A ladder of bounds on the lowest ¹Σg⁺, ³Σu⁺ and ¹Σu⁺ levels of H₅³⁺ (line, R = 1.25 bohr)

Two electrons move in the continuum around fixed nuclei: H(1), H(2), H(3), H(4) and H(5) lie on a line in that order, with spacing R, where R = 1.25. In atomic units Ĥ = h₁ + h₂ + 1/r₁₂, with h = −∇²/2 − 1/r_H(1) − 1/r_H(2) − 1/r_H(3) − 1/r_H(4) − 1/r_H(5). Energies omit the nuclear repulsion, 4·1/1.25 + 3·1/2.5 + 2·1/3.75 + 1/5 ≈ 5.133. The point group is D∞h, of whose rotations about the z axis only multiples of 45° are used to sort the states. In each of the sectors ¹Σg⁺ (totally symmetric), ³Σu⁺ (transforming like z) and ¹Σu⁺, the levels are E₀ ≤ E₁ ≤ …, with each multiplet counted once. Enclose E₀.

Bounds are rounded outwards (lower ones and ρ down, upper ones up). Percentage gaps come from the printed numbers.

The simplest bound unites the centres. With the hydrogen-like g_A = −∇²/2 − 5/r_A, h = (1/5)g_H(1) + (1/5)g_H(2) + (1/5)g_H(3) + (1/5)g_H(4) + (1/5)g_H(5), so dropping the repulsion and filling each g's shells gives at least −25 for singlets (1s²) and −15.625 for triplets (1s 2s). The states of h below −0.595 are counted by the eigenvalues above 1 of its Birman–Schwinger kernel. Expanding that in 1425 Sturmians, with a bound on the rest, shows that eigenvalue number 29 is at most 0.983, so there are only 28: 6×σg + 4×σu + 3×πu + 2×πg + 2×δg + δu + φu. Gaussian orbitals |i⟩ approximate those, and πu + σu + 2×σg + πg more allow for correlation. Bounds on their residuals prove h ≥ Σ eᵢ|i⟩⟨i| − 0.595(1 − P), where P projects on all 35. These are the main ones used below, with their radius about the centre of charge, their mean inverse distance from each kind of centre (which shows where they sit) and their e:

orbital | √⟨r²⟩ | ⟨1/r_H(1)⟩ | ⟨1/r_H(2)⟩ | ⟨1/r_H(3)⟩ | e
1σg | 1.35 | 0.46 | 0.86 | 1.15 | −2.8696
1σu | 1.96 | 0.62 | 0.85 | 0.62 | −2.4248
2σg | 2.36 | 0.70 | 0.59 | 0.72 | −1.9210
2σu | 2.9 | 0.60 | 0.58 | 0.51 | −1.3907
3σg | 2.9 | 0.32 | 0.43 | 0.45 | −1.2494
3σu | 3.7 | 0.37 | 0.34 | 0.32 | −0.9508

¹Σg⁺ has 8·9/2 (σg⊗σg) + 5·6/2 (σu⊗σu) + 4·5/2 (πu⊗πu) + 3·4/2 (πg⊗πg) + 2·3/2 (δg⊗δg) + 1·2/2 (δu⊗δu) + 1·2/2 (φu⊗φu) = 72 configurations. ³Σu⁺ has 8·5 (σg⊗σu) + 4·3 (πu⊗πg) + 2·1 (δg⊗δu) = 54 configurations. ¹Σu⁺ has 8·5 (σg⊗σu) + 4·3 (πu⊗πg) + 2·1 (δg⊗δu) = 54 configurations. Without repulsion a configuration has its bare energy, the sum of its e. A state with an electron outside P is only known to lie above −2.8696 − 0.595 = −3.4646, a ceiling on every bound from these orbitals. Bazley's projection restores part of the repulsion: by Cauchy–Schwarz, 1/r₁₂ is at least the operator that is (Q r₁₂ Q)⁻¹ on a set Q of configurations and 0 elsewhere, so that replacement lowers every level.

Alone in Q, a configuration is lifted by 1/⟨r₁₂⟩, which is less than its true ⟨1/r₁₂⟩, while the others stay at their bare energies. The lowest few are:

sector | configuration | bare | ⟨r₁₂⟩ | bare + 1/⟨r₁₂⟩ | ⟨1/r₁₂⟩
¹Σg⁺ | (1σg)² | −2.8696 − 2.8696 = −5.7392 | 1.723 | −5.16 | 0.778
¹Σg⁺ | (1σu)² | −2.4248 − 2.4248 = −4.8496 | 2.441 | −4.44 | 0.621
¹Σg⁺ | 1σg 2σg | −2.8696 − 1.9210 = −4.7906 | 2.370 | −4.37 | 0.652
¹Σg⁺ | 1σg 3σg | −2.8696 − 1.2494 = −4.1190 | 2.990 | −3.78 | 0.429
³Σu⁺ | 1σg 1σu | −2.8696 − 2.4248 = −5.2944 | 2.652 | −4.92 | 0.435
³Σu⁺ | 1σu 2σg | −2.4248 − 1.9210 = −4.3458 | 3.350 | −4.05 | 0.388
³Σu⁺ | 1σg 2σu | −2.8696 − 1.3907 = −4.2603 | 2.908 | −3.92 | 0.422
³Σu⁺ | 1σg 3σu | −2.8696 − 0.9508 = −3.8204 | 3.723 | −3.55 | 0.314
¹Σu⁺ | 1σg 1σu | −2.8696 − 2.4248 = −5.2944 | 1.672 | −4.70 | 0.797
¹Σu⁺ | 1σu 2σg | −2.4248 − 1.9210 = −4.3458 | 2.056 | −3.86 | 0.696
¹Σu⁺ | 1σg 2σu | −2.8696 − 1.3907 = −4.2603 | 2.837 | −3.91 | 0.540
¹Σu⁺ | 1σg 3σu | −2.8696 − 0.9508 = −3.8204 | 3.717 | −3.55 | 0.326

With Q made of all configurations of the lowest orbitals (34 s in all), each sector's first two levels are bounded as follows:

orbitals | size of Q in ¹Σg⁺ | E₀ ≥ | E₁ ≥ | size of Q in ³Σu⁺ | E₀ ≥ | E₁ ≥ | size of Q in ¹Σu⁺ | E₀ ≥ | E₁ ≥
1 | 1 | −5.1589 | −4.8496 | 0 | −5.2944 | −4.3458 | 0 | −5.2944 | −4.3458
2 | 2 | −5.1447 | −4.7906 | 1 | −4.9173 | −4.3458 | 1 | −4.6963 | −4.3458
3 | 4 | −5.1300 | −4.4321 | 2 | −4.9009 | −4.2603 | 2 | −4.6891 | −4.2603
5 | 5 | −5.1251 | −4.4307 | 2 | −4.9009 | −4.2603 | 2 | −4.6891 | −4.2603
7 | 10 | −5.1171 | −4.4117 | 6 | −4.8933 | −4.0018 | 6 | −4.6632 | −3.9161
12 | 16 | −5.1148 | −4.4057 | 9 | −4.8910 | −3.9942 | 9 | −4.6578 | −3.9024
18 | 29 | −5.1115 | −4.4041 | 18 | −4.8906 | −3.9933 | 18 | −4.6543 | −3.8983
28 | 45 | −5.1102 | −4.4004 | 32 | −4.8894 | −3.9900 | 32 | −4.6501 | −3.8906
31 | 54 | −5.1045 | −4.3957 | 40 | −4.8884 | −3.9879 | 40 | −4.6469 | −3.8861
35 | 72 | −5.0970 | −4.3876 | 54 | −4.8868 | −3.9849 | 54 | −4.6365 | −3.8756

For a normalized ψ of K symmetrized correlated Gaussians, λ = ⟨Ĥ⟩ is an upper bound and r = (Ĥ − λ)ψ is the residual. If λ < ρ ≤ E₁, then (Ĥ − E₀)(Ĥ − ρ) ≥ 0, which gives Temple's E₀ ≥ λ − ‖r‖²/(ρ − λ). Even with half its kinetic energy, h is certified to stay above −3.7. So with T the electrons' kinetic energy and any s > 0, Ĥ + c ≥ (T + s)/2 for c = 7.4 + s/2. Dividing the product by Ĥ + c discounts the residual's short wavelengths, and gives the weighted bound E₀ ≥ λ − μ(ρ + c)/(ρ − λ) for a certified μ ≥ 2⟨r|(T + s)⁻¹|r⟩. Both norms are rounded up far enough to cover the rounding of λ.

¹Σg⁺ has ρ = −4.388, s = 1 and c = 7.9:

K | λ | ‖r‖² | μ | Temple's bound | weighted bound | seconds
4 | −5.023 | 1.34 | 0.111 | −7.14 | −5.637 | 0.1
8 | −5.056 | 0.899 | 0.0428 | −6.41 | −5.282 | 0.3
16 | −5.0722 | 0.631 | 0.0126 | −5.995 | −5.1369 | 0.7
32 | −5.0764 | 0.273 | 0.00238 | −5.473 | −5.0886 | 1.7
64 | −5.07723 | 0.131 | 0.000314 | −5.268 | −5.07883 | 5.6
128 | −5.077343 | 0.0515 | 2.86×10⁻⁵ | −5.1521 | −5.077489 | 19
256 | −5.0773522 | 0.0162 | 3.09×10⁻⁶ | −5.1009 | −5.0773680 | 65

In the last row ρ − λ = 0.6893522, so the weighted bound subtracts 3.09×10⁻⁶·3.512/0.6893522 ≤ 0.0000158.

³Σu⁺ has ρ = −3.985, s = 1 and c = 7.9:

K | λ | ‖r‖² | μ | Temple's bound | weighted bound | seconds
4 | −4.835 | 1.31 | 0.0941 | −6.38 | −5.269 | 0.1
8 | −4.868 | 0.869 | 0.0313 | −5.853 | −5.007 | 0.4
16 | −4.8786 | 0.563 | 0.00863 | −5.509 | −4.9165 | 0.8
32 | −4.88139 | 0.249 | 0.00162 | −5.160 | −4.88847 | 2.0
64 | −4.881952 | 0.117 | 0.000201 | −5.013 | −4.882830 | 5.8
128 | −4.8820204 | 0.0427 | 1.73×10⁻⁵ | −4.9297 | −4.8820960 | 19
256 | −4.8820259 | 0.0171 | 2.32×10⁻⁶ | −4.9011 | −4.8820361 | 81

In the last row ρ − λ = 0.8970259, so the weighted bound subtracts 2.32×10⁻⁶·3.915/0.8970259 ≤ 0.0000102.

¹Σu⁺ has ρ = −3.876, s = 1 and c = 7.9:

K | λ | ‖r‖² | μ | Temple's bound | weighted bound | seconds
4 | −4.542 | 1.36 | 0.119 | −6.59 | −5.262 | 0.1
8 | −4.582 | 1.03 | 0.0555 | −6.05 | −4.899 | 0.4
16 | −4.6009 | 0.603 | 0.0135 | −5.433 | −4.6759 | 0.9
32 | −4.6055 | 0.316 | 0.00271 | −5.039 | −4.6205 | 2.1
64 | −4.60650 | 0.142 | 0.000394 | −4.801 | −4.60868 | 5.9
128 | −4.606641 | 0.0544 | 4.00×10⁻⁵ | −4.6811 | −4.606862 | 21
256 | −4.6066538 | 0.0193 | 4.48×10⁻⁶ | −4.6331 | −4.6066785 | 84

In the last row ρ − λ = 0.7306538, so the weighted bound subtracts 4.48×10⁻⁶·4.024/0.7306538 ≤ 0.0000247.

Here are the lower bounds together. In brackets is each one's gap to the best upper bound, relative to the ionization energy (the ion's ground energy, from a separate trial function, less this level's upper bound: −2.869 + 5.077 = 2.208 for ¹Σg⁺, −2.869 + 4.882 = 2.013 for ³Σu⁺, −2.869 + 4.606 = 1.737 for ¹Σu⁺).

method | ¹Σg⁺ | ³Σu⁺ | ¹Σu⁺
united centres | −25 (902%) | −15.625 (534%) | −25 (1174%)
bare | −5.7392 (30%) | −5.2944 (20%) | −5.2944 (40%)
Bazley, one configuration | −5.1589 (3.7%) | −4.9173 (1.8%) | −4.6963 (5.2%)
Bazley, 35 orbitals | −5.0970 (0.89%) | −4.8868 (0.24%) | −4.6365 (1.7%)
Temple | −5.1009 (1.1%) | −4.9011 (0.95%) | −4.6331 (1.5%)
weighted | −5.0773680 (0.00072%) | −4.8820361 (0.00051%) | −4.6066785 (0.0014%)
E₀ ∈ | [−5.0773680, −5.0773522] | [−4.8820361, −4.8820259] | [−4.6066785, −4.6066538]

³Σu⁺ − ¹Σg⁺ is in [0.1953161, 0.1953421], and the first row whose bound on ³Σu⁺ proves that order is "Bazley, one configuration". ¹Σu⁺ − ¹Σg⁺ is in [0.4706737, 0.4707142], and the first row whose bound on ¹Σu⁺ proves that order is "Bazley, one configuration". Adding at least 5.133 for the centres puts ¹Σg⁺ above 0.055, at least 1.055 above separated ground-state H + H + H⁺ + H⁺ + H⁺ (−1/2 − 1/2 = −1). Adding at least 5.133 for the centres puts ³Σu⁺ above 0.250, at least 1.250 above separated ground-state H + H + H⁺ + H⁺ + H⁺. The lowest triplet is ³Σu⁺, as the same methods give ³Σg⁺ ≥ −4.3714, ³Πu ≥ −4.0143, ³Πg ≥ −3.7405 and at least −3.5435 in every other sector. The last trial functions have these means, which are not bounds (Σ runs over the electrons, and equivalent centres are averaged):

state | kinetic energy | r₁₂ | 1/r₁₂ | Σ1/r_H(1) | Σ1/r_H(2) | Σ1/r_H(3)
¹Σg⁺ | 1.658 | 2.29 | 0.557 | 0.999 | 1.670 | 1.954
³Σu⁺ | 1.938 | 2.92 | 0.389 | 1.128 | 1.666 | 1.622
¹Σu⁺ | 1.844 | 2.16 | 0.589 | 1.099 | 1.536 | 1.770